Building Bazley's bound for ¹A₁, ³A₁ and ³B₂ in LiH₂³⁺ (isosceles triangle with apex angle 90°, R = 2.5 bohr)

Two electrons move in the continuum around fixed nuclei: H(1) and H(2) are each a distance R from Li, at an angle of 90°, where R = 2.5. In atomic units Ĥ = h₁ + h₂ + 1/r₁₂, with h = −∇²/2 − 1/r_H(1) − 3/r_Li − 1/r_H(2). Energies omit the nuclear repulsion, 2·3/2.5 + 1/3.536 ≈ 2.683. The point group is C2v, with H(1) at (0, 1.77, −1.06), Li at (0, 0, 0.71) and H(2) at (0, −1.77, −1.06). In each of the sectors ¹A₁ (totally symmetric), ³A₁ and ³B₂ (transforming like y), the levels are E₀ ≤ E₁ ≤ …, with each multiplet counted once. Which configurations carry the lower bound on E₀?

Bounds are rounded outwards (lower ones down, upper ones up). Gaps and percentages come from the printed numbers.

The states of h below −0.59 are counted by the eigenvalues above 1 of its Birman–Schwinger kernel. Expanding that in 1950 Sturmians, with a bound on the rest, shows that eigenvalue number 30 is at most 0.984, so there are only 29: 12×a₁ + 7×b₂ + 7×b₁ + 3×a₂. Gaussian orbitals |i⟩ approximate those, and 7×a₁ + 4×b₂ + 3×b₁ + a₂ more, marked °, allow for correlation. Bounds on their residuals prove h ≥ Σ eᵢ|i⟩⟨i| − 0.59(1 − P), where P projects on all 44. These are the main ones used below, with their radius about the centre of charge, their mean inverse distance from each kind of centre (which shows where they sit) and their e:

orbital | √⟨r²⟩ | ⟨1/r_H(1)⟩ | ⟨1/r_Li⟩ | e
1a₁ | 0.903 | 0.40 | 3.01 | −5.314
2a₁ | 1.73 | 0.62 | 0.68 | −2.223
1b₂ | 1.90 | 0.60 | 0.64 | −2.080
3a₁ | 2.2 | 0.33 | 0.79 | −1.745
2b₂ | 2.3 | 0.59 | 0.59 | −1.531
4a₁ | 2.5 | 0.58 | 0.60 | −1.405
5a₁ | 2.7 | 0.43 | 0.42 | −1.252
6a₁ | 3.3 | 0.32 | 0.40 | −1.089
3b₂ | 3.6 | 0.32 | 0.39 | −1.053
4b₂ | 3.8 | 0.35 | 0.32 | −0.830
9a₁ | 4.6 | 0.28 | 0.31 | −0.758
7b₂ | 6.0 | 0.21 | 0.24 | −0.636
14a₁° | 3.5 | 0.70 | 0.50 | −0.419
15a₁° | 3.1 | 0.60 | 0.59 | −0.295
9b₂° | 2.8 | 0.47 | 0.80 | −0.268
19a₁° | 1.3 | 0.40 | 4.40 | 2.515

Without repulsion a configuration has its bare energy, the sum of its e. A state with an electron outside P is only known to lie above −5.314 − 0.59 = −5.904, a ceiling on every bound from these orbitals. Bazley's projection restores part of the repulsion: by Cauchy–Schwarz, 1/r₁₂ is at least the operator that is (Q r₁₂ Q)⁻¹ on a set Q of configurations and 0 elsewhere, so that replacement lowers every level. A bound is set either by an eigenvalue of the matrix inside Q or by something left outside. Q starts from the lowest configuration. Each later step adds the lowest one outside if that holds the bound down, and otherwise the one that gains most at that step. The first few give a certificate: with their bare energies D on a diagonal and a rounded matrix M ≥ Q r₁₂ Q, completing squares in D + M⁻¹ − x leaves as many negative ones as there are eigenvalues below x. That is done with the exact M⁻¹ and shown rounded, without terms under 0.0005, and rounding M and x can leave it a little below the table's row for the same configurations. The conclusions use each table's last row, and not these short certificates.

¹A₁ has 19·20/2 (a₁⊗a₁) + 11·12/2 (b₂⊗b₂) + 10·11/2 (b₁⊗b₁) + 4·5/2 (a₂⊗a₂) = 321 configurations. From above, 128 correlated Gaussians give −8.8854, which leaves 1.7426 to recover from bare (1a₁)².

added to Q | its bare energy | bound set by | E₀ ≥ | recovered
(1a₁)² | −5.314 − 5.314 = −10.628 | Q's matrix | −9.255 | 78.8%
1a₁ 19a₁° | −5.314 + 2.515 = −2.799 | Q's matrix | −9.226 | 80.5%
1a₁ 3a₁ | −5.314 − 1.745 = −7.059 | Q's matrix | −9.202 | 81.8%
1a₁ 2a₁ | −5.314 − 2.223 = −7.537 | Q's matrix | −9.187 | 82.7%
1a₁ 4a₁ | −5.314 − 1.405 = −6.719 | Q's matrix | −9.170 | 83.7%
1a₁ 14a₁° | −5.314 − 0.419 = −5.733 | Q's matrix | −9.162 | 84.1%
1a₁ 15a₁° | −5.314 − 0.295 = −5.609 | Q's matrix | −9.157 | 84.4%
all 321 |  | Q's matrix | −9.015 | 92.6%

For the first three, with x = −9.205:

rows of M | rows of M⁻¹, to four decimals | diagonal of D + M⁻¹ − x
0.729  −0.126  −0.147 | 1.4374  0.2215  0.1359 | 0.0144
−0.126  0.900  −0.134 | 0.2215  1.1579  0.1059 | 7.5639
−0.147  −0.134  1.773 | 0.1359  0.1059  0.5833 | 2.7293

The quadratic form is about 7.564(v₂ + 0.029v₁ + 0.014v₃)² + 2.728(v₃ + 0.049v₁)² + 0.0015v₁². Outside Q nothing is below 1a₁ 2a₁ at −7.537, so E₀ ≥ −9.205, against the table's −9.202.

³A₁ has 19·18/2 (a₁⊗a₁) + 11·10/2 (b₂⊗b₂) + 10·9/2 (b₁⊗b₁) + 4·3/2 (a₂⊗a₂) = 277 configurations. From above, 256 correlated Gaussians give −6.9888, which leaves 0.5482 to recover from bare 1a₁ 2a₁.

added to Q | its bare energy | bound set by | E₀ ≥ | recovered
1a₁ 2a₁ | −5.314 − 2.223 = −7.537 | 1a₁ 3a₁ | −7.059 | 87.2%
1a₁ 3a₁ | −5.314 − 1.745 = −7.059 | Q's matrix | −7.045 | 89.7%
1a₁ 4a₁ | −5.314 − 1.405 = −6.719 | Q's matrix | −7.033 | 91.9%
1a₁ 6a₁ | −5.314 − 1.089 = −6.403 | Q's matrix | −7.030 | 92.5%
2a₁ 3a₁ | −2.223 − 1.745 = −3.968 | Q's matrix | −7.028 | 92.8%
1a₁ 15a₁° | −5.314 − 0.295 = −5.609 | Q's matrix | −7.027 | 93.0%
1a₁ 9a₁ | −5.314 − 0.758 = −6.072 | Q's matrix | −7.025 | 93.4%
all 277 |  | Q's matrix | −7.008 | 96.5%

For the first three, with x = −7.034:

rows of M | rows of M⁻¹, to four decimals | diagonal of D + M⁻¹ − x
2.033  −0.155  −0.535 | 0.5238  0.0440  0.1084 | 0.0208
−0.155  1.839  0.002 | 0.0440  0.5475  0.0087 | 0.5225
−0.535  0.002  2.584 | 0.1084  0.0087  0.4094 | 0.7244

The quadratic form is about 0.724(v₃ + 0.150v₁ + 0.012v₂)² + 0.522(v₂ + 0.082v₁)² + 0.0011v₁². Outside Q nothing is below 1a₁ 5a₁ at −6.566, so E₀ ≥ −7.034, against the table's −7.033.

³B₂ has 19·11 (a₁⊗b₂) + 10·4 (b₁⊗a₂) = 249 configurations. From above, 256 correlated Gaussians give −6.8462, which leaves 0.5478 to recover from bare 1a₁ 1b₂.

added to Q | its bare energy | bound set by | E₀ ≥ | recovered
1a₁ 1b₂ | −5.314 − 2.080 = −7.394 | Q's matrix | −6.897 | 90.7%
1a₁ 3b₂ | −5.314 − 1.053 = −6.367 | Q's matrix | −6.889 | 92.2%
1a₁ 2b₂ | −5.314 − 1.531 = −6.845 | Q's matrix | −6.887 | 92.6%
1b₂ 3a₁ | −2.080 − 1.745 = −3.825 | Q's matrix | −6.885 | 92.9%
1a₁ 7b₂ | −5.314 − 0.636 = −5.950 | Q's matrix | −6.883 | 93.3%
1a₁ 9b₂° | −5.314 − 0.268 = −5.582 | Q's matrix | −6.881 | 93.6%
2a₁ 2b₂ | −2.223 − 1.531 = −3.754 | Q's matrix | −6.880 | 93.8%
all 249 |  | Q's matrix | −6.866 | 96.4%

For the first three, with x = −6.89:

rows of M | rows of M⁻¹, to four decimals | diagonal of D + M⁻¹ − x
2.02  −0.40  −0.52 | 0.5378  0.0628  0.1179 | 0.0338
−0.40  3.35  0.04 | 0.0628  0.3059  0.0087 | 0.8289
−0.52  0.04  2.35 | 0.1179  0.0087  0.4515 | 0.4965

The quadratic form is about 0.829(v₂ + 0.076v₁ + 0.010v₃)² + 0.496(v₃ + 0.236v₁)² + 0.0014v₁². Outside Q nothing is below 1a₁ 4b₂ at −6.144, so E₀ ≥ −6.89, against the table's −6.887.

Taking out of the full Q every configuration with an orbital of one symmetry lowers the bounds by:

orbitals | ¹A₁ | ³A₁ | ³B₂
a₁ | 1.613 (to bare (1a₁)²) | 0.529 (to bare 1a₁ 2a₁) | 0.528 (to bare 1a₁ 1b₂)
b₂ | 0.023 | 0.003 | 0.528 (to bare 1a₁ 1b₂)
b₁ | 0.023 | 0.002 | 0.001
a₂ | 0.001 | under 0.001 | 0.001

The full bounds took 20 s. In the vector that attains each (uncertified), the slack comes from the projected repulsion and from replacing h by e. Those two parts reach from the unrounded bound up to that vector's own true energy, and so need not add up to the gap to the Gaussians' upper bound. That gap is also given relative to the ionization energy (the ion's ground energy, from a separate trial function, less this level's upper bound: −5.301 + 8.885 = 3.584 for ¹A₁, −5.301 + 6.988 = 1.687 for ³A₁, −5.301 + 6.846 = 1.545 for ³B₂).

sector | leading weights | true − projected repulsion | ⟨h₁ + h₂⟩ − bare | gap
¹A₁ | (1a₁)² 0.978, 1a₁ 2a₁ 0.0069, 1a₁ 3a₁ 0.0054 | 1.6327 − 1.5159 = 0.1168 | 0.0278 | 0.1296 (3.6%)
³A₁ | 1a₁ 2a₁ 0.954, 1a₁ 4a₁ 0.030, 1a₁ 3a₁ 0.0074 | 0.4927 − 0.4908 = 0.0019 | 0.0170 | 0.0192 (1.1%)
³B₂ | 1a₁ 1b₂ 0.920, 1a₁ 2b₂ 0.068, 1a₁ 3b₂ 0.0093 | 0.4786 − 0.4766 = 0.0020 | 0.0177 | 0.0198 (1.3%)